A sum of squares for the transverse-field Ising model on a ring of eight sites

Each site has a spin ½ with Pauli matrices X, Y, Z, and a string is a product of these. Enclose the lowest eigenvalue E₀ of
  (a) H = Z₁Z₂ + Z₁Z₈ + Z₂Z₃ + Z₃Z₄ + Z₄Z₅ + Z₅Z₆ + Z₆Z₇ + Z₇Z₈ − 2X₁ − 2X₂ − 2X₃ − 2X₄ − 2X₅ − 2X₆ − 2X₇ − 2X₈
  (b) H = −Z₁Z₂ − Z₁Z₈ − Z₂Z₃ − Z₃Z₄ − Z₄Z₅ − Z₅Z₆ − Z₆Z₇ − Z₇Z₈ − X₁ − X₂ − X₃ − X₄ − X₅ − X₆ − X₇ − X₈

Bounds are rounded outwards (lower ones down, upper ones up). Unless stated otherwise, percentages come from the rounded numbers as printed.

(a) Giving each term its own lowest eigenvalue, E₀ ≥ −24. The aim is to write the energy as a constant plus squares A†A, whose means cannot be negative. H is unchanged by the site permutations (1 2 3 4 5 6 7 8) and (1 3)(4 8)(5 7). Average the ground state over the group that these generate, and write ≃ between operators that then have equal means. Then H ≃ 8Z₁Z₂ − 16X₁. In A†A, two strings with real coefficients leave a cross term only if they commute, and a relative factor i reverses that. Take
  A₁ = 3Z₃Z₄ − 3iY₃Z₄ + Z₄Z₆
    A₁†A₁ = 19 − 18X₃ + 6Z₃Z₆ ≃ 19 − 18X₁ + 6Z₁Z₄
  A₂ = 14 + 3Z₅Z₆ + 4Z₆Z₇ − 13X₆ − Z₆Z₈
    A₂² = 391 + 84Z₅Z₆ + 112Z₆Z₇ − 364X₆ − 28Z₆Z₈ + 24Z₅Z₇ − 6Z₅Z₈ − 8Z₇Z₈ ≃ 391 + 188Z₁Z₂ − 364X₁ − 4Z₁Z₃ − 6Z₁Z₄
Let W = A₁†A₁ + A₂², and compare it with the energy term by term:
operator | coefficient in W | in 24H
Z₁Z₂ | 188 | 192
X₁ | −18 − 364 = −382 | −384
Z₁Z₄ | 6 − 6 = 0 | 0
Z₁Z₃ | −4 | 0
1 | 19 + 391 = 410 | 0
So 24H ≃ W − 410 + 4Z₁Z₂ − 2X₁ + 4Z₁Z₃. As ⟨W⟩ ≥ 0 and no string's mean exceeds 1 in size, E₀ ≥ (−410 − 4 − 2 − 4)/24 = −35/2 = −17.5.

For an upper bound, take these blocks side by side (unnormalized, with Z = 1 on ↑):
  3|↑↑↑⟩ + 4|↑↑↓⟩ + 4|↑↓↑⟩ + 5|↑↓↓⟩ + 5|↓↑↑⟩ + 4|↓↑↓⟩ + 4|↓↓↑⟩ + 3|↓↓↓⟩ on sites 1, 2 and 8, with ⟨X₁⟩ = 31/33, ⟨X₂⟩ = ⟨X₈⟩ = 32/33, ⟨Z₂⟩ = ⟨Z₈⟩ = 0, ⟨Z₁Z₂⟩ = ⟨Z₁Z₈⟩ = −8/33
  3|↑↑↑⟩ + 4|↑↑↓⟩ + 5|↑↓↑⟩ + 4|↑↓↓⟩ + 4|↓↑↑⟩ + 5|↓↑↓⟩ + 4|↓↓↑⟩ + 3|↓↓↓⟩ on sites 3, 4 and 5, with ⟨X₃⟩ = ⟨X₅⟩ = 32/33, ⟨Z₃⟩ = ⟨Z₅⟩ = 0, ⟨X₄⟩ = 31/33, ⟨Z₃Z₄⟩ = ⟨Z₄Z₅⟩ = −8/33
  3|↑↑⟩ + 4|↑↓⟩ + 4|↓↑⟩ + 3|↓↓⟩ on sites 6 and 7, with ⟨X₆⟩ = ⟨X₇⟩ = 24/25, ⟨Z₆⟩ = ⟨Z₇⟩ = 0, ⟨Z₆Z₇⟩ = −7/25
A term's mean is the product of its parts' means in the blocks. This gives ⟨H⟩ = −8/33 − 8/33 − 8/33 − 8/33 − 7/25 − 2·(31/33) − 2·(32/33) − 2·(32/33) − 2·(31/33) − 2·(32/33) − 2·(24/25) − 2·(24/25) − 2·(32/33) ≤ −16.6048.

Hence −17.5 ≤ E₀ ≤ −16.6048, a gap of 5.4% of the trial energy's depth below the spectrum's mean (at 0). Numerically (uncertified) E₀ ≈ −17.0182, so the lower bound has 54% of the slack. Of the unrounded lower bound's slack in the ground state, in shares rounded to add up, the squares in turn hold 16%, 19%, and the leftover terms 65%.

(b) Term by term, E₀ ≥ −16. Average as before. Then H ≃ −8Z₁Z₂ − 8X₁. Take
  A₁ = Z₃Z₄ − Z₁Z₃
    A₁² = 2 − 2Z₁Z₄
  A₂ = 9 − 3Z₂Z₃ − 3Z₃Z₄ − 7X₃ + iZ₁Y₂ − iZ₂Y₃ − Z₃Z₅
    A₂†A₂ = 151 − 68Z₂Z₃ − 54Z₃Z₄ − 120X₃ − 18Z₃Z₅ + 18Z₂Z₄ − 6Z₁X₂Z₃ + 6Z₂Z₅ + 6Z₂X₃Z₄ + 6Z₄Z₅ + 2Z₂X₃Z₅ ≃ 151 − 116Z₁Z₂ − 120X₁ + 6Z₁Z₄ + 2Z₁X₂Z₄
Let W = 3A₁² + A₂†A₂:
operator | in W | in 15H
Z₁Z₂ | −116 | −120
X₁ | −120 | −120
Z₁Z₄ | 3·(−2) + 6 = 0 | 0
Z₁X₂Z₄ | 2 | 0
1 | 3·2 + 151 = 157 | 0
So 15H ≃ W − 157 − 4Z₁Z₂ − 2Z₁X₂Z₄. Thus E₀ ≥ (−157 − 4 − 2)/15 = −163/15 ≥ −10.8667.

For an upper bound, take these blocks side by side:
  |↑↑⟩ + 2|↑↓⟩ + 2|↓↑⟩ + 7|↓↓⟩ on sites 1 and 8, with ⟨X₁⟩ = ⟨X₈⟩ = 16/29, ⟨Z₁⟩ = ⟨Z₈⟩ = −24/29, ⟨Z₁Z₈⟩ = 21/29
  |↑↑⟩ + 2|↑↓⟩ + 2|↓↑⟩ + 7|↓↓⟩ on sites 2 and 3, with ⟨X₂⟩ = ⟨X₃⟩ = 16/29, ⟨Z₂⟩ = ⟨Z₃⟩ = −24/29, ⟨Z₂Z₃⟩ = 21/29
  |↑↑⟩ + 2|↑↓⟩ + 2|↓↑⟩ + 7|↓↓⟩ on sites 4 and 5, with ⟨X₄⟩ = ⟨X₅⟩ = 16/29, ⟨Z₄⟩ = ⟨Z₅⟩ = −24/29, ⟨Z₄Z₅⟩ = 21/29
  |↑↑⟩ + 2|↑↓⟩ + 2|↓↑⟩ + 7|↓↓⟩ on sites 6 and 7, with ⟨X₆⟩ = ⟨X₇⟩ = 16/29, ⟨Z₆⟩ = ⟨Z₇⟩ = −24/29, ⟨Z₆Z₇⟩ = 21/29
This gives ⟨H⟩ = −(−24/29)·(−24/29) − 21/29 − 21/29 − (−24/29)·(−24/29) − 21/29 − (−24/29)·(−24/29) − 21/29 − (−24/29)·(−24/29) − 16/29 − 16/29 − 16/29 − 16/29 − 16/29 − 16/29 − 16/29 − 16/29 = −8452/841 ≤ −10.0499.

Hence −10.8667 ≤ E₀ ≤ −10.0499, a gap of 8.1% of the trial energy's depth below the spectrum's mean (at 0). Numerically E₀ ≈ −10.2517, so the lower bound has 75% of the slack. The squares hold 31%, 37%, and the leftover terms 32%.